Do 4pσ and 6hσ cross in NeN¹⁶⁺?

An electron in ℝ³ has H = −½Δ − 10/r_A − 7/r_B in atomic units, with A and B fixed R apart. In ξ = (r_A+r_B)/R and η = (r_B−r_A)/R, the level 4pσ has axial angular momentum m = 0, 2 nodes in ξ and one node in η, and 6hσ has m = 0, no node in ξ and 5 nodes in η (the names are those of the united atom). Are their energies E(R) ever equal?

Bounds are rounded outwards (lower ones down, upper ones up). The column "apart by at least" and the percentage come from the printed bounds.

4pσ starts from charge 17's 4p as −289/32 − (2023/48)R². 3sσ and 4pσ never cross, so at large R they end at −50/9 (n = 3 on A) and −25/8 (n = 4 on A), 4pσ with parabolic numbers n₁ = 2, n₂ = 1. There it is about −25/8 − 7/R + 21/(5R²).
6hσ starts from charge 17's 6h as −289/72 − 0.1455R². The levels 1sσ, 2pσ, … differ only in η nodes and never cross. At large R the first 5 go to A's n = 1 to 3 and B's n = 1 to 2, so 6hσ ends at −25/8 on A, with n = 4 and parabolic numbers n₁ = 0, n₂ = 3. There it is about −25/8 − 7/R − 63/(5R²).
These series put 4pσ lower at small R and 6hσ lower at large R.

With E = −2p²/R², 2r_Ar_B(H−E) is the sum of X = −∂(ξ²−1)∂ + p²(ξ²−1) − 17Rξ on ξ > 1 and Y = −∂(1−η²)∂ + p²(1−η²) − 3Rη on |η| < 1. 4pσ pairs X's third eigenvalue α with Y's second β, and 6hσ the lowest with the sixth. As α + β grows with p and vanishes at the level, a level is above a trial energy exactly when its α + β > 0 there. On Laguerre and Legendre series, X and Y are diagonal plus a sum of squares. Dropping the squares beyond a cut gives exact floors under α and β, and zeroing the coefficients beyond it gives ceilings.
At R = 2 and p = 3.3, 4pσ has α ≤ −13 and β ≤ 10, so α + β ≤ −3; 6hσ has α ≥ −34 and β ≥ 35, so α + β ≥ 1. So 4pσ < −2(3.3/2)² < 6hσ.
At R = 3 and p = 5, 4pσ has α ≥ −14 and β ≥ 16, so α + β ≥ 2; 6hσ has α ≤ −46 and β ≤ 44, so α + β ≤ −2. So 6hσ < −2(5/3)² < 4pσ.
Hence they cross between 2 and 3. At 3, cuts at N Laguerre and L Legendre terms give:
N | L | 6hσ | 4pσ | apart by at least | time
4 | 7 | [−7.19, −5.81] | [−5.15, −5.11] | 0.66 | 10 ms
4 | 9 | [−6.46, −6.23] | [−5.14, −5.11] | 1.09 | 10 ms
4 | 11 | [−6.26, −6.25] | [−5.14, −5.11] | 1.11 | 10 ms

Bisecting [2, 3], with cuts that enclose each level to 1/30 of their difference before rounding:
R | 4pσ | 6hσ | lower | N, L (each the larger of the two levels')
2.5 | [−5.49, −5.48] | [−5.77, −5.75] | 6hσ | 5, 10
2.2 | [−5.77, −5.76] | [−5.30, −5.28] | 4pσ | 5, 10
2.4 | [−5.569, −5.568] | [−5.612, −5.610] | 6hσ | 5, 11
2.3 | [−5.67, −5.66] | [−5.46, −5.45] | 4pσ | 5, 10
2.35 | [−5.617, −5.613] | [−5.535, −5.532] | 4pσ | 5, 10
2.38 | [−5.5864, −5.5862] | [−5.5801, −5.5799] | 4pσ | 5, 12
2.39 | [−5.578, −5.577] | [−5.596, −5.595] | 6hσ | 5, 11
2.385 | [−5.5818, −5.5816] | [−5.5879, −5.5877] | 6hσ | 5, 12
A crossing lies in [2.38, 2.385], a range of 0.21%. The product RE falls as R grows, by the virial theorem, so the energy there is between 2.385×(−5.5817)/2.38 ≥ −5.594 and 2.38×(−5.5862)/2.385 ≤ −5.574, using long cuts for 4pσ's floor at 2.385 and its ceiling at 2.38.

There, uncertified, 4pσ has kinetic energy 3.41, ⟨ξ⟩ = 1.66 and ⟨η⟩ = −0.63 in its eigenfunctions of X and Y, and 6hσ has 9.29, 1.27 and −0.05, so the slopes differ by 5.88/2.38 ≈ 2.5. Both have m = 0, yet the non-crossing rule fails, because α is a further conserved quantity: about −12.6 for 4pσ and −38.3 for 6hσ.

Since RE falls, on a stretch [x, y] the difference 4pσ − 6hσ is at least (y × 4pσ's floor at y − x × 6hσ's ceiling at x)/y:
on [4.3, 6], (4.3×6.04 − 6×4.18)/6 ≥ 0.148;
on [3.53, 4.3], (3.53×6.3 − 4.3×4.6)/4.3 ≥ 0.571;
on [3, 3.53], (3×6.2 − 3.53×4.9)/3.53 ≥ 0.369.
That excludes a crossing from 3 to 6.